He⁺ in a hard sphere with an electric field and a magnetic field

In atomic units and without spin, H = ½(p + A)² − 2/r + 2z, with A = (−y, x, 0), in the continuum ball r < 2, with ψ = 0 at its wall. Enclose E, the lowest level with L_z = −2. Levels are counted within that sector.

Bounds are rounded outwards (lower ones and floors down, upper ones up). Gaps come from the printed numbers.

Split off U = 2z + 0.5(x² + y²), which is at least −4 in the ball. The rest, including L_z, separates, and local energies bound its first levels:
level | orbital | at least | with U = −4
1 | 3d | 0.485 | −3.515
2 | 4f | 2.572 | −1.428
3 | 5g | 4.919 | 0.919
4 | 4d | 6.273 | 2.273
5 | 6h | 7.547 | 3.547

Try f = r²(2 − r)Y(2, −2), where Y(ℓ, m) are normalized spherical harmonics with Condon–Shortley signs.
  zY(2, −2) = r[(√7/7)Y(3, −2)], and ⟨r⟩ = 7/5.
  (x² + y²)Y(2, −2) = r²[(6/7)Y(2, −2) − (2√3/21)Y(4, −2)], and ⟨r²⟩ = 112/55.
With ⟨½p²⟩ = 9/2 and ⟨1/r⟩ = 3/4, E ≤ 4.5 − 1.5 − 2 + 48/55 ≤ 1.873, and the variance is 11.81. Temple's bound E ≥ ⟨H⟩ − variance/(ρ − ⟨H⟩) needs a floor ρ under level 2 but above ⟨H⟩, and −1.428 is too low.

To raise it, replace U by sU − 4(1 − s), so that every level rises with s. A floor ρ for one level then stays valid at larger s. There, each negative root of (H − ρ)v = μ(H − ρ)²v in a basis gives a floor ρ + 1/μ for one of the levels below (Lehmann). With 105 polynomials, and each s chosen beforehand from their Ritz values:
s | floor used | new floors, from level 1 | seconds, given the matrices
0.25 | 3.547 for level 5 | −2.368, −0.284, 2.067, 3.422 | 0.007
0.5 | 3.422 for level 4 | −1.282, 0.834, 3.204 | 0.006
1 | 3.204 for level 3 | 0.712, 2.992 | 0.006
With ρ = 2.992 as the floor for level 2, the single function f gives E ≥ 1.8727 − 11.81/1.119 ≥ −9. Three orthogonal functions, each normalized, do better:
function | row of H | row of H² | coefficient
r²(2 − r)Y(2, −2) | 1.873, 2.306, 1.079 | 15.318, 49.685, 7.357 | 20
r²(2 − r)(r − 7/5)Y(2, −2) | 2.306, 8.988, 0.390 | 49.685, 197.796, 10.959 | −5
r³(2 − r)Y(3, −2) | 1.079, 0.390, 4.269 | 7.357, 10.959, 47.703 | −1
That mixture has ⟨H⟩ ≈ 477.709/426 ≈ 1.1214, ⟨H²⟩ ≈ 998.113/426 ≈ 2.3430 and variance 1.085, so 0.54 ≤ E ≤ 1.13.

Lehmann's lower bound is Temple's for the best mixture. Here it and Ritz's upper bound use polynomials in r, x, y and z that vanish at the wall, and Δ ≈ 2.28 is the distance to level 2.
degree | functions | Lehmann from 2.992 | Ritz | gap/Δ | seconds, given the matrices
3 | 1 | −9 | 2 | 4.8 | 0.003
4 | 3 | 0.54 | 0.94 | 0.18 | 0.004
5 | 6 | 0.692 | 0.750 | 0.025 | 0.004
6 | 10 | 0.7091 | 0.7167 | 0.0033 | 0.005
7 | 15 | 0.71196 | 0.71259 | 2.8e-4 | 0.005
9 | 28 | 0.712184 | 0.712200 | 7.0e-6 | 0.005
11 | 45 | 0.712197876 | 0.712197967 | 4.0e-8 | 0.006
The first floor, −1.428, is below E itself.

The best function has ⟨z⟩ ≈ −0.440 (f has 0) and ⟨x² + y²⟩ ≈ 1.28 (f has 1.75), and its largest weights are 0.80334 on Y(2, −2), 0.17505 on Y(3, −2), 0.02008 on Y(4, −2), 0.00145 on Y(5, −2) and 7.5e-5 on Y(6, −2) (uncertified).

Scaling the applied fields:
factor | steps in s | level 2's floor before | after | lower | upper
0.1 | 1 | 3.972 | 4.376 | 2.28799 | 2.28800
0.3 | 1 | 2.772 | 4.011 | 1.90828 | 1.90829
0.7 | 2 | 0.372 | 3.381 | 1.20367 | 1.20368
1 | 3 | −1.428 | 2.992 | 0.71219 | 0.71220
1.3 | 4 | −3.228 | 2.665 | 0.23959 | 0.23960